The head of the 3 ← 0 band of ⁹Be¹¹B⁺

For the ¹Σ⁺ state of ⁹Be¹¹B⁺, let ρ = r/(2.219 Å) > 0 be the scaled bond length and z = 1 − 1/ρ. At rotational quantum number J, in cm⁻¹,

H_J = 0.6909(−d²/dρ² + J(J + 1)/ρ²) + V, V = 81000z² − 42000z³ − 58000z⁴ − 91000z⁵ + 540000z⁶.

The constant B = 0.6909 belongs to the reduced mass 4.9556 u. V was fitted to CCSD(T)/def2-TZVPP energies from 1.83 to 2.97 Å (rms error 3 cm⁻¹ about its unrounded minimum) and made to keep a single well outside that range; the rounded numbers define H_J.

Its eigenvalues are E(v, J), v = 0, 1, …. The R branch has lines R(J) = E(3, J + 1) − E(0, J). Find a J at which they stop rising and turn back, and prove it. All claims are about this model, not about experiment.

Bounds, including derived ones, are rounded outwards (lower ones down, upper ones up). Widths come from the rounded bounds, not all of which are printed.

An uncertified grid solution has rotational constants B₀ = 0.68627 and B₃ = 0.65834. With m = J + 1 the lines are then near 1369.58 + 1.34461m − 0.02793m², highest at J ≈ 23.1. The centrifugal term −4Dm³, with D = 0.6909²/81000 = 5.89×10⁻⁶, moves this to 22.4, and the grid's own lines peak at J = 22. A proof needs opposite signs for

R(22) − R(21) = E(3, 23) − E(3, 22) − E(0, 22) + E(0, 21),
R(23) − R(22) = E(3, 24) − E(3, 23) − E(0, 23) + E(0, 22).

Upper bounds alone decide neither. Sharp lower bounds up to v = 3 need a rough one on v = 4. Sturm's theorem gives V ≥ 63100(z − 0.0008)² − 1 on z < 1. This Kratzer potential has the exact levels 63100·0.9992²·(1 − g/n²) − 1, with g = 63100/0.6909 = 91330.1491 and n = v + ½ + √(g + (J + ½)²). Hence E(4, 21) ≥ 2137.5 (n = 307.472605), E(4, 22) ≥ 2166.3 (n = 307.545210), E(4, 23) ≥ 2196.3 (n = 307.621096) and E(4, 24) ≥ 2227.6 (n = 307.700262).

At J = 23, the 4 functions ρ^(337.1 + k) exp(−330ρ), k = 0, 1, 2, 3, have Ritz values θ = 612.6059, 1072.3512, 1523.8900, 1967.3603, rounded up. The residuals (H − θᵢ)φᵢ of the Ritz vectors have the Gram matrix

G ≈ [8.10695, −34.2425, 1.89228, −5.58549; −34.2425, 148.888, −49.1206, 45.7752; 1.89228, −49.1206, 405.934, −144.988; −5.58549, 45.7752, −144.988, 774.870].

The distances to 2196.3 are d = 1583.69, 1123.95, 672.410, 228.940. Lehmann's lower bounds are the eigenvalues of the matrix form of Temple's formula,

θᵢδᵢⱼ − Gᵢⱼ/√(dᵢdⱼ) ≈ [612.6007, 0.0257, −0.0018, 0.0093; 0.0257, 1072.2187, 0.0565, −0.0902; −0.0018, 0.0565, 1523.2862, 0.3695; 0.0093, −0.0902, 0.3695, 1963.9756],

namely E(0, 23) ≥ 612.6007, E(1, 23) ≥ 1072.2186, E(2, 23) ≥ 1523.2859 and E(3, 23) ≥ 1963.9759.

The table's first two rows take their upper bounds from ρ^337.1 to ρ^340.1, times exp(−330ρ), and each later row adds one power at either end. Widths of enclosures are relative to 2B = 1.3818, the spacing of lines near the band's origin. Bounds that are not printed are kept to 7 decimals. Lehmann's times leave out optimizing the Kratzer potential and the exponents.

lower bounds | width of E(0, 23) | width of E(3, 23) | R(22) − R(21) | R(23) − R(22) | time
Kratzer | 2090% | 12200% | [−197, 198] | [−197, 198] | 200 ms
Lehmann, 4 functions | 0.38% | 245% | [−3.4, 3.5] | [−3.5, 3.5] | 20 ms
Lehmann, 6 functions | 0.00013% | 229% | [−3.2, 3.3] | [−3.2, 3.2] | 30 ms
Lehmann, 8 functions | 7.2×10⁻⁶% | 0.19% | [0.0529, 0.0580] | [−0.0060, −0.0004] | 30 ms
Lehmann, 10 functions | 7.2×10⁻⁶% | 0.028% | [0.05513, 0.05587] | [−0.00355, −0.00274] | 40 ms
Lehmann, 12 functions | 7.2×10⁻⁶% | 6.5×10⁻⁵% | [0.0555141, 0.0555161] | [−0.0031261, −0.0031241] | 40 ms

Both signs are first decided with 8 functions. The last row gives

J | E(0, J) | E(3, J + 1) | R(J)
21 | [551.3719973, 551.3719974] | [1936.7867020, 1936.7867029] | [1385.4147046, 1385.4147056]
22 | [581.3182440, 581.3182441] | [1966.7884638, 1966.7884647] | [1385.4702197, 1385.4702207]
23 | [612.6014454, 612.6014455] | [1998.0685401, 1998.0685410] | [1385.4670946, 1385.4670956]

So the R branch of ⁹Be¹¹B⁺ turns back at J = 22, about 15.9 cm⁻¹ above the band's origin. The rigid estimate 23.1 is 1 line too late, and the corrected one, 22.4, names the right line.

Gaps and ratios use the printed bounds unless stated. Intermediate decimals and uncertified values are each rounded from full precision.